A donor in a parabolic wire

The confinement has ω_x = 0.5 and ω_y = 1. In effective atomic units and without spin, H = ½p² + 0.125x² + ½y² − 1/r. Enclose E, the lowest level with odd parity under x → −x, odd parity under y → −y and odd parity under z → −z, in the 3D continuum.

Bounds, including intermediate ones, are rounded outwards (lower ones down, upper ones up). Gaps and percentages come from the printed numbers.

Expanded, H = H₀ − 1/r with H₀ = ½p² + 0.125x² + ½y². Its normal modes have Ω = 0.5 along x, with one quantum of 0.5 for the odd parity; Ω = 1 along y, with one quantum of 1 for the odd parity, and motion along z is free. So its spectrum in the sector starts at E₀ = 2.25.

Dropping the harmonic terms leaves the Coulomb level n = 4, so E ≥ −1/32. Giving 0.075p² to the attraction puts its level n = 4 at −0.03125/0.15. Then H₀ − 0.075p² starts at 2.25·√0.85 ≥ 2.0743. Together, E ≥ 1.8659. From above, the trial function r³ e^(−λr) with nℓ, abs(m) = 4f, 2 has ⟨H⟩ = 0.5λ² − 0.25λ + 4.6875/λ², and λ = 1.8 gives E ≤ 2.6168.

To prove E ≥ ε, show that H − ε has no negative eigenvalue. For a share t of the kinetic energy, write H − ε = [t(p² + λ²)/2 − 1/r] + W. The bracket is diagonal in the Sturmians, which are Coulomb functions with the common exponent λ and ⟨1/r⟩ = 1. Its entries are tλn − 1, with n = radial nodes + ℓ + 1, so only the first few are negative. If W ≥ 0, then W ≥ WP(PWP)⁻¹PW for any projector P (Aronszajn), and with P on a few Sturmians that leaves a finite matrix. For one function φ, with w = ⟨s, Wφ⟩ on each Sturmian s, the determinant changes sign, so that one negative eigenvalue is lifted, if ⟨φ, Wφ⟩ + Σw²/(tλn − 1) < 0. Sturmians left out of a table have w = 0.

Take t = 0.11, λ = 2 and ε = 1.9. Then H₀ − 0.055p² starts at 2.25·√0.89 ≥ 2.1226. That is at least ε + tλ²/2 = 2.12, so W ≥ 0. For the single Sturmian φ with nℓ, abs(m) = 4f, 2,
  Wφ = [7.12/r − 3.9 + 0.125x² + ½y²]φ.
The table has each operator's element between s and φ at λ = 1. By scaling, w is their sum with the weights −3.9/2 = −1.95, 0.125/2³ = 0.015625 and 0.5/2³ = 0.0625, plus 7.12 for s = φ.
s (nℓ, abs(m)) | overlap | x² | y² | w | tλn − 1 | w²/(tλn − 1)
4f, 2 | 4 | 30 | 30 | 1.664 | −0.12 | −23.07
5f, 2 | −√2 | −45√2/2 | −45√2/2 | 0.2718 | 0.1 | 0.7388
6f, 2 | 0 | 15 | 15 | 1.172 | 0.32 | 4.292
6h, 4 | 0 | 6√15 | −6√15 | −1.089 | 0.32 | 3.706
6h, 2 | 0 | −6√5 | −6√5 | −1.048 | 0.32 | 3.432
7f, 2 | 0 | −√30/2 | −√30/2 | −0.2140 | 0.54 | 0.08481
7h, 4 | 0 | −3√5 | 3√5 | 0.3144 | 0.54 | 0.1831
7h, 2 | 0 | √15 | √15 | 0.3026 | 0.54 | 0.1696
The last column and ⟨φ, Wφ⟩ = 1.664 add up to −8.8 < 0. That lifts the bracket's only negative entry, so E ≥ 1.9.

Now P takes all Sturmians with n ≤ N. The upper bound is Rayleigh–Ritz's in the same shells, with its own λ, and both are checked in interval arithmetic.
N | functions | λ | t | lower | upper | gap/binding | seconds, given λ
4 | 1 | 2 | 0.11 | 1.90 | 2.62 | 3.7 | 0.01
5 | 2 | 1.6 | 0.131 | 1.92 | 2.52 | 3.1 | 0.02
6 | 5 | 2.1 | 0.087 | 1.95 | 2.25 | 1.5 | 0.01
8 | 14 | 2.5 | 0.062 | 1.973 | 2.138 | 0.85 | 0.01
10 | 30 | 2.5 | 0.056 | 2.004 | 2.097 | 0.48 | 0.02
13 | 70 | 2.5 | 0.052 | 2.024 | 2.074 | 0.26 | 0.03
17 | 168 | 2.5 | 0.048 | 2.042 | 2.0594 | 0.089 | 0.08
23 | 440 | 3 | 0.035 | 2.0514 | 2.0549 | 0.018 | 0.6
The binding energy obeys 0.1951 ≤ E₀ − E ≤ 0.1986, and relative gaps use its lower end. The earlier lower bounds fall short of the best upper one by 1070% (free atom), 96.9% (shared kinetic energy) and 79% (one-function projection).

Keeping only the lowest angular momenta, at N = 17 and the same λ, with t searched afresh:
max ℓ | its weight in ψ at N = 23 (uncertified) | lower | upper
3 | 0.4589 | 1.92 | 2.49
5 | 0.2963 | 1.962 | 2.22
7 | 0.1423 | 1.989 | 2.127
9 | 0.0617 | 2.014 | 2.091
11 | 0.0254 | 2.028 | 2.073

The best Ritz function's moments (uncertified), with the first trial's in brackets, are ⟨1/r⟩ ≈ 0.288 (0.450), ⟨x²⟩ ≈ 2.87 (2.31), ⟨y²⟩ ≈ 1.48 (2.31) and ⟨z²⟩ ≈ 13.1 (2.31).

Other levels, bounded the same way:
sector | level | lower | upper | level − E ≥ | ≤
even in x, even in y, even in z | 1 | −0.17269 | −0.17267 | −2.22759 | −2.22407
even in x, even in y, odd in z | 1 | 0.47246 | 0.47274 | −1.58244 | −1.57866
odd in x, even in y, even in z | 1 | 0.76374 | 0.76375 | −1.29116 | −1.28765

Varying a factor on the confining frequencies:
factor | E₀ | binding at least | at most
0.3 | 0.675 | 0.13774 | 0.13786
0.7 | 1.575 | 0.1768 | 0.1792
1 | 2.25 | 0.1951 | 0.1986